Casimir bounds for spins 2 and 5/2 on a 12-site fragment of the triangular lattice

Sites 1, 3, 4, 7, 9, 10 have spin s = 2; sites 2, 5, 6, 8, 11, 12 have spin s = 5/2. H = Σ J Sᵢ·Sⱼ over 18 bonds:
J = 2 on 2–5, 2–6, 5–6, 5–8, 6–8
J = 1 on 1–2, 1–4, 1–5, 2–3, 3–6, 3–7, 4–5, 6–7, 8–9, 8–10, 9–10, 9–11, 10–12
Bound E₀, the lowest of its 7.3×10⁸ energies, by splitting H into solvable pieces.

Bounds, including those in the coupled state's steps, are rounded outwards (lower ones down, upper ones up). Gaps, the slack and its shares come from the printed numbers.

If H is a sum of pieces, E₀ is at least the sum of their lowest eigenvalues. S(A) sums the spins on the sites A, so S(A)² = Σ s(s+1) + 2Σ Sᵢ·Sⱼ. Two such spins of sizes a and b, coupled to c (written a ⊗ b → c), have S(A)·S(B) = [c(c+1) − a(a+1) − b(b+1)]/2. Images are under the 4 symmetries generated by (9 10)(11 12) and (1 3)(4 7)(5 6).

Minimizing each bond, E₀ ≥ −10×2×(5/2 + 1) − 3×2×(2 + 1) − 5×2×(5/2)×(5/2 + 1) = −175.5. That would need S₅·S(1,2,4,6,8) = −2×7 − 3×8.75 = −40.25, below its minimum −31.25.

A star is a site with some of its neighbours. A linear program shares the couplings among stars:
  S₁·S(2,4,5) ≥ −2×(7 + 1) = −16; likewise S₃·S(2,6,7)
  S₅·S(2,4,8) ≥ −(5/2)×(7 + 1) = −20; likewise S₆·S(2,7,8)
  S₅·S(2,6,8) ≥ −(5/2)×(15/2 + 1) = −21.25; likewise S₆·S(2,5,8)
  0.5 S₉·S(8,10,11) ≥ −0.5×2×(7 + 1) = −8; likewise S₁₀·S(8,9,12)
  0.5 S₉·S(8,11) ≥ −0.5×2×(5 + 1) = −6; likewise S₁₀·S(8,12)
Pairs in several pieces get their full J: 2×1 = 2 on 2–5, 5–6, 5–8; 2×0.5 = 1 on 8–9, 9–10, 9–11 (and pairs equivalent by symmetry). So E₀ ≥ −2×16 − 2×20 − 2×21.25 − 2×8 − 2×6 = −142.5. No weights do better: ⟨Sᵢ·Sⱼ⟩ = −5 on 1–2, 1–5, 2–3, 3–6, 4–5, 6–7, 8–9, 8–10; −6 on 1–4, 3–7; −7.5 on 2–5, 2–6, 5–8, 6–8; −6.25 on 5–6; −4 on 9–10; −7 on 9–11, 10–12 obeys all such inequalities at this energy. But it makes S(2,5,6)² = 26.25 + 2×(−2×7.5 − 6.25) = −16.25, below its minimum 0.75.

Adding triangles:
  S₂·S(1,5,6) ≥ −(5/2)×(7 + 1) = −20; likewise S₂·S(3,5,6)
  0.5 S(1,4,5)² ≥ 0.5×(1/2)×(3/2) = 0.375; likewise S(3,6,7)²
  S(5,6,8)² ≥ (1/2)×(3/2) = 0.75
  0.5 S(8,9,10)² ≥ 0.5×(1/2)×(3/2) = 0.375
  S₉·S₁₁ ≥ −2×(5/2 + 1) = −7; likewise S₁₀·S₁₂
Pairs in several pieces get their full J: 2×1 = 2 on 2–5 (and pairs equivalent by symmetry). Subtract the squares' s(s+1) terms, 4.5×8.75 + 3×6 = 57.375. So E₀ ≥ −2×20 + 2×0.375 + 0.75 + 0.375 − 2×7 − 57.375 = −109.5. Bicliques such as S(1,5)·S(2,4) gain nothing.

S(A)², S(B)² and S(A)·S(B) commute, so mixed pieces are solvable too, bonded or not:
  S₂·S(1,3,5,6) + (4/25) S(1,3,5,6)² is least at 5/2 ⊗ 7 → 9/2: (−20) + (4/25)×56 = −276/25
  (81/100) S₈·S(5,6,9,10) + (29/200) S(5,6,9,10)² is least at 5/2 ⊗ 6 → 7/2: (81/100)×(−35/2) + (29/200)×42 = −1617/200
  −(29/100) S(9,10)·S(5,6,8) + (3/40) S(9,10)² + (7/40) S(5,6,8)² is least at 4 ⊗ 5/2 → 13/2: −(29/100)×10 + (3/40)×20 + (7/40)×(35/4) = 21/160
  −(4/25) S₁·S(2,3,6) + (2/25) S(2,3,6)² is least at 2 ⊗ 2 → 4: −(4/25)×4 + (2/25)×6 = −4/25 [2 images]
  (21/25) S(2,8)·S(5,6) + (13/25) S(5,6)² is least at 5 ⊗ 4 → 1: (21/25)×(−24) + (13/25)×20 = −244/25
  −(17/100) S(8,9)·S(10,12) + (3/200) S(8,9)² + (11/40) S(10,12)² is least at 5/2 ⊗ 1/2 → 3: −(17/100)×(5/4) + (3/200)×(35/4) + (11/40)×(3/4) = 1/8 [2 images]
  (9/20) S₉·S(8,10,11) + (17/200) S(8,10,11)² is least at 2 ⊗ 5 → 3: (9/20)×(−12) + (17/200)×30 = −57/20 [2 images]
  S₄·S(1,5) + (13/50) S(1,5)² is least at 2 ⊗ 7/2 → 3/2: (−9) + (13/50)×(63/4) = −981/200 [2 images]
  −(4/25) S₁·S₆ ≥ −(4/25)×2×(5/2) = −4/5; likewise S₃·S₅
Pairs in several pieces get their full J: 1 + 4/25 − 4/25 = 1 on 1–2; 8/25 − 2×4/25 = 0 on 1–3, 1–6; 13/25 + 8/25 + 4/25 = 1 on 1–5; 1 + 21/25 + 4/25 = 2 on 2–5; 26/25 + 7/20 + 8/25 + 29/100 = 2 on 5–6; 21/25 + 81/100 + 7/20 = 2 on 5–8; 29/100 − 29/100 = 0 on 5–9; 81/100 + 9/20 + 17/100 + 3/100 − 17/100 − 29/100 = 1 on 8–9; 17/100 − 17/100 = 0 on 8–11, 9–12; 2×9/20 + 29/100 + 3/20 − 2×17/100 = 1 on 9–10; 11/20 + 9/20 = 1 on 9–11 (and pairs equivalent by symmetry). Subtract the squares' s(s+1) terms, (787/200)×(35/4) + (219/100)×6 = 38057/800. So E₀ ≥ −276/25 − 1617/200 + 21/160 − 2×4/25 − 244/25 + 2×1/8 − 2×57/20 − 2×981/200 − 2×4/5 − 38057/800 = −18701/200.

Any state's mean energy bounds E₀ from above. A collinear state with 2, 4, 7, 8, 11, 12 down frustrates 1–5, 3–6, 5–6, 9–10 and gives −4×12.5 − 8×5 − 2×4 + 4 + 2×5 + 12.5 = −71.5. In a coupled state Sᵢ acts as gᵢS(A) (projection theorem), with g = 1 at first. Joining A to B adds the energy K times the product S(A)·S(B), where K = Σ J gᵢgⱼ over the bonds between them:
  Align S(1,3,10) to 6: g = 1/3.
  Align S(2,7,8) to 7: g = 2/7 for s = 2 and 5/14 for s = 5/2.
  S(2,7,8) with S₆, 7 ⊗ 5/2 → 9/2: product (24.75 − 56 − 8.75)/2 = −20, K = 2×2×(5/14) + 1×(2/7) = 12/7, energy −240/7; g scales by (56 − 20)/24.75 = 16/11 and −5/11.
  S(1,3,10) with S₁₂, 6 ⊗ 5/2 → 7/2: product (15.75 − 42 − 8.75)/2 = −17.5, K = 1×(1/3) = 1/3, energy −35/6; g scales by (42 − 17.5)/15.75 = 14/9 and −5/9.
  S(1,3,10,12) with S₅, 7/2 ⊗ 5/2 → 6: product (42 − 15.75 − 8.75)/2 = 8.75, K = 1×(14/27) = 14/27, energy 245/54; g scales by (15.75 + 8.75)/42 = 7/12 and 5/12.
  S(1,3,5,10,12) with S₄, 6 ⊗ 2 → 4: product (20 − 42 − 6)/2 = −14, K = 1×(49/162) + 1×(5/12) = 233/324, energy −1631/162; g scales by (42 − 14)/20 = 7/5 and −2/5.
  S(1,3,4,5,10,12) with S(2,6,7,8), 4 ⊗ 9/2 → 1/2: product (0.75 − 20 − 24.75)/2 = −22, K = 3×1×(343/810)×(40/77) + 1×(−5/11)×(343/810) + 1×(32/77)×(343/810) + 2×2×(40/77)×(7/12) + 2×(−5/11)×(7/12) = 656/495, energy −1312/45; g scales by (20 − 22)/0.75 = −8/3 and 11/3.
  S(1…8,10,12) with S₁₁, 1/2 ⊗ 5/2 → 3: product (12 − 0.75 − 8.75)/2 = 1.25, K = 0, energy 0; g scales by (0.75 + 1.25)/12 = 1/6 and 5/6.
  S(1…8,10,11,12) with S₉, 3 ⊗ 2 → 1: product (2 − 12 − 6)/2 = −8, K = 1×(20/63) + 1×(−686/3645) + 1×(5/6) > 0.96259, energy < −7.7007.
So E₀ ≤ −240/7 − 35/6 + 245/54 − 1631/162 − 1312/45 − 7.7007 < −82.506, with S = 1.

method | certified E₀ | relative gap to −86.943
18 bonds | ≥ −175.500 | 102%
+ 92 stars | ≥ −142.500 | 64%
+ 7 triangles | ≥ −109.500 | 26%
+ 5 bicliques | ≥ −109.500 | 26%
14 pieces as above | ≥ −93.505 | 7.5%
best mixed pieces found on pairs, ≤ 6 connected sites, stars or bicliques (0.3 s) | ≥ −93.103 | 7.1%
SDP, ⟨O†O⟩ ≥ 0 for O linear in the spins (30 moments, <0.1 s) | ≥ −105.114 | 21%
SDP, O quadratic (765 moments, 0.7 s) | ≥ −87.990 | 1.2%
collinear | ≤ −71.500 | 18%
coupled | ≤ −82.506 | 5.1%
matrix-product state (80 multiplets kept, S = 2, 5 s) | ≤ −86.943 | 0

Uncertified ⟨Sᵢ·Sⱼ⟩, averaged over images, in the matrix-product state (coupled state in brackets): −4.85 (−4.84) on 1–2, −4.56 (−4.05) on 1–4, 2.68 (4.39) on 1–5, −5.98 (−6.90) on 2–5, −4.84 (−5.77) on 4–5, 2.45 (5.83) on 5–6, −6.10 (−6.90) on 5–8, −3.17 (−3.69) on 8–9, −0.93 (1.51) on 9–10, −6.55 (−6.25) on 9–11. The last split's slack, −86.943 + 93.505 = 6.562, divides among its pieces by how far their means in that state (from unrounded correlations) exceed their minima:
piece | mean | minimum | share with images
S₄·S(1,5) + 0.26 S(1,5)² | −4.17 | −4.905 | 22%
0.84 S(2,8)·S(5,6) + 0.52 S(5,6)² | −8.65 | −9.76 | 17%
−0.29 S(9,10)·S(5,6,8) + 0.075 S(9,10)² + 0.175 S(5,6,8)² | 1.11 | 21/160 | 15%
−0.16 S₁·S(2,3,6) + 0.08 S(2,3,6)² | 0.25 | −0.16 | 12%
−0.17 S(8,9)·S(10,12) + 0.015 S(8,9)² + 0.275 S(10,12)² | 0.51 | 0.125 | 12%
0.45 S₉·S(8,10,11) + 0.085 S(8,10,11)² | −2.57 | −2.85 | 9%
0.81 S₈·S(5,6,9,10) + 0.145 S(5,6,9,10)² | −7.63 | −8.085 | 7%
S₂·S(1,3,5,6) + 0.16 S(1,3,5,6)² | −10.83 | −11.04 | 3%
−0.16 S₁·S₆ | −0.70 | −0.8 | 3%